Weighted cluster bounds for the ionic t–V model on the Lieb lattice at n = 2/9

Spinless fermions move on an infinite two-dimensional lattice with sites A, B and C in each cell. Each cell's bonds, with the far end's cell offset in brackets, are A–B, A–C, B–A(1,0), C–A(0,1). Coordination numbers are 4 for A, and 2 for B and C.

  H = Σ_bonds [−t T_ij + V n_i n_j] + Σ_sites ε n_i,

with T_ij = c†_i c_j + h.c. and n_i = c†_i c_i. Here t = 1 and V = 2; ε = 2 on A; ε = −2 on B and C. There are n = 2/9 fermions per site, or 2/3 per cell, and e is the ground-state energy per site. How well do clusters of 2 to 14 sites bound e from below?

Bounds are rounded outwards (lower ones down, upper ones up), and levels are rounded down unless marked “about”. Unless stated otherwise, gaps and percentages come from the printed numbers.

Single bonds. Sharing each site's terms equally among its bonds writes H − μ Σ n_i, with μ = −3.5, as a sum of two-site operators h.
  4 per cell (1 = A, 2 = B): h = −T_12 + 2 n_1 n_2 + 1.375 n_1 + 0.75 n_2. With N = 0 to 2 fermions the lowest levels are 0, 1.0625 − 0.0625√281 ≥ 0.0148 and 4.125.
A cell has ⟨Σ n_i⟩ = 2/3, so e ≥ [4 × (0) − 3.5 × 2/3]/3 ≥ −0.7778.

Upper bounds come from trial states. Uncorrelated sites, filled at random so as to minimize just the on-site terms, have energy −4/9. A Hartree–Fock state with about equal densities on equivalent sites gives e ≤ −0.6417. Separate strips holding 11/12 of the bonds, in matrix-product states of bond dimension 50, give e ≤ −0.6321. A gap is the distance from a lower bound to −0.6417, relative to the energy −4/9 + 0.6417 ≈ 0.1973 gained over the uncorrelated sites.

Anderson's clusters. Averaging a ground state over the lattice's symmetries keeps its energy and gives equivalent terms equal means. The equivalent sites are B ~ C. So if a cluster operator h has the same total coefficient, for each type of term, as one cell of H − μ Σ n_i, then 3e − (2/3)μ = ⟨h⟩, which is at least the lowest level λ of h over all sectors of particle number. Each bound has its own best μ, and a cluster's means refer to a mixture of the lowest states of h with the right density. The table gives the lower bound on e when each total is shared equally, and when the shares are optimized. Sites are named by position, so B10 is site B of cell (1,0).
row | sites | shape | bonds | largest sector | equal weights | optimized | gap | seconds
(a) | A00 B00 C00 | path | 2 | 3 | −0.7699 | −0.7699 | 65% | <0.1
(b) | A00 B00 A10 | path | 2 | 3 | −0.7699 | −0.7699 | 65% | <0.1
(c) | B01 C10 A11 B11 | star | 3 | 6 | −0.7699 | −0.7699 | 65% | <0.1
(d) | A00 B00 C00 A01 | path | 3 | 6 | −0.8107 | −0.7699 | 65% | <0.1
(e) | B01 C10 A11 B11 C11 | star | 4 | 10 | −0.7112 | −0.7112 | 35% | <0.1
(f) | A01 B01 C10 A11 B11 C11 | tree | 5 | 20 | −0.7519 | −0.6966 | 28% | 0.1
(g) | B00 B01 A10 B10 C10 A11 B11 | tree | 6 | 35 | −0.7294 | −0.7187 | 39% | <0.1
(h) | A01 B01 A10 C10 A11 B11 C11 | tree | 6 | 35 | −0.7566 | −0.6888 | 24% | 0.2
(i) | A00 B00 C00 A01 B01 A10 C10 A11 | 8-ring | 8 | 70 | −0.7098 | −0.7098 | 35% | <0.1
(j) | A01 B01 A10 C10 A11 B11 C11 A12 | tree | 7 | 70 | −0.7472 | −0.6836 | 21% | 0.1
(k) | A00 B00 C00 A01 B01 C01 A10 C10 A11 | 8-ring, one dangling site | 9 | 126 | −0.7222 | −0.7023 | 31% | 0.2
(l) | A01 B01 A10 C10 A11 B11 C11 A12 A21 | tree | 8 | 126 | −0.7339 | −0.6798 | 19% | 0.2
(m) | A01 B01 C01 A02 B02 C10 A11 B11 C11 A12 | 8-ring, two dangling sites | 10 | 252 | −0.7287 | −0.6857 | 22% | 0.5
(n) | A01 B01 C01 A02 B02 C10 A11 B11 C11 A12 B12 C12 | 8-ring, four dangling sites | 12 | 924 | −0.7170 | −0.6817 | 20% | 2
(o) | A00 B00 C00 A01 B01 C01 A02 B02 A10 C10 A11 B11 C11 A12 | two 8-rings, one dangling site | 15 | 3432 | −0.7110 | −0.6809 | 20% | 8
(p) | B01 B02 C10 A11 B11 C11 A12 B12 C12 C20 A21 B21 C21 A22 | 8-ring, six dangling sites | 14 | 3432 | −0.7024 | −0.6763 | 18% | 4
With equal weights (d), (f), (g), (h), (j), (k), (l), (m), (n) and (o) each lose to some smaller cluster. Optimized, (f) with 6 sites beats every equal-weight row. At equal size, optimized (j) beats (i), (l) beats (k) and (p) beats (o) despite having fewer bonds.

Number the sites as listed, from 1. Row (d) has bonds 12 13 34. Its optimized weights, at μ = −3.46, round to
  h = −1.37 T_12 − 0.98 T_13 − 1.65 T_34 + 2.66 n_1 n_2 + 2.67 n_1 n_3 + 2.67 n_3 n_4 + 3.21 n_1 + 2.25 n_4 + n_2 + 1.92 n_3.
With 0, 1, 2, … fermions the lowest levels are about 0.000, −0.003, 0.86, 6.92, 16.38. The proved minimum gives e ≥ [−0.0034 − 3.46 × 2/3]/3 ≥ −0.7701. A separate certificate, not shown, has less rounded coefficients, and its own minimum over all particle numbers gives −0.7699.

Row (f) has bonds 12 24 34 45 46. Its optimized weights, at μ = −1.97, round to
  h = −0.38 T_12 − 1.07 T_24 − 2.55(T_34 + T_45 + T_46)/3 + 0.73 n_1 n_2 + 3.24 n_2 n_4 + 4.03(n_3 n_4 + n_4 n_5 + n_4 n_6)/3 + 0.23 n_1 + 3.74 n_4 + 0.2 n_2 − 0.26(n_3 + n_5 + n_6)/3.
The levels are about 0.00, −0.776, −0.775, −0.758, −0.775, 0.53, 11.91. The proved minimum gives e ≥ [−0.7765 − 1.97 × 2/3]/3 ≥ −0.6967. A separate certificate with less rounded coefficients gives −0.6966.

Row (l) has bonds 12 25 34 45 56 57 69 78. In its certificate, at μ = −2.2, h is the sum over rows of the coefficient times the average of the operators.
operators | equal share | mean at equal shares (uncertified) | optimized coefficient, rounded
T_ij, total −4:
  T_12, T_34, T_69, T_78 | 1/2 | 0.25 | −0.73
  T_25, T_45, T_56, T_57 | 1/2 | 0.39 | −3.27
n_i n_j, total 8:
  n_1 n_2, n_3 n_4, n_6 n_9, n_7 n_8 | 1/2 | 0.0001 | 1.72
  n_2 n_5, n_4 n_5, n_5 n_6, n_5 n_7 | 1/2 | 0.01 | 6.28
n_i on A, total 4.2:
  n_1, n_3, n_8, n_9 | 4/5 | 0.06 | 0.49
  n_5 | 1/5 | 0.24 | 3.71
The terms that leave no choice add 0.4(n_2 + n_4 + n_6 + n_7)/4.
The levels are about 0.00, −0.572, −0.559, −0.560, −0.574, −0.04, 0.75, 1.52, 2.28, 12.60. The proved minimum gives e ≥ [−0.5744 − 2.2 × 2/3]/3 ≥ −0.6804. A separate certificate with less rounded coefficients gives −0.6798. Equal weights let ⟨n_5⟩ exceed ⟨n_1⟩ by 0.18, and the optimum brings both to about 0.11.

Reweighting (l) gains 0.0541, or 59% of its gap at equal weights. By the unrounded bounds of separate runs, reweighting only n_i gives 59% of that gain, only T_ij gives 24% and only n_i n_j gives 15%. Reweighting all but n_i gives 33%, all but T_ij gives 67% and all but n_i n_j gives 98%.

The gap 0.0381 of (l) splits among the terms of H by the difference of their uncertified means:
term | coefficient per site | mean in the bound | in the best trial state | part of the gap
T_ij | −4/3 | 0.2891 | 0.2586 | 0.041
n_i n_j | 8/3 | 0.0033 | 0.0096 | 0.017
n_i on A | 2/3 | 0.1061 | 0.0914 | −0.010
n_i on B and C | −4/3 | 0.2803 | 0.2876 | −0.010

Result: −0.6763 ≤ e ≤ −0.6417, a gap of 18%. The lower bound comes from row (p), by a separate certificate that is not shown.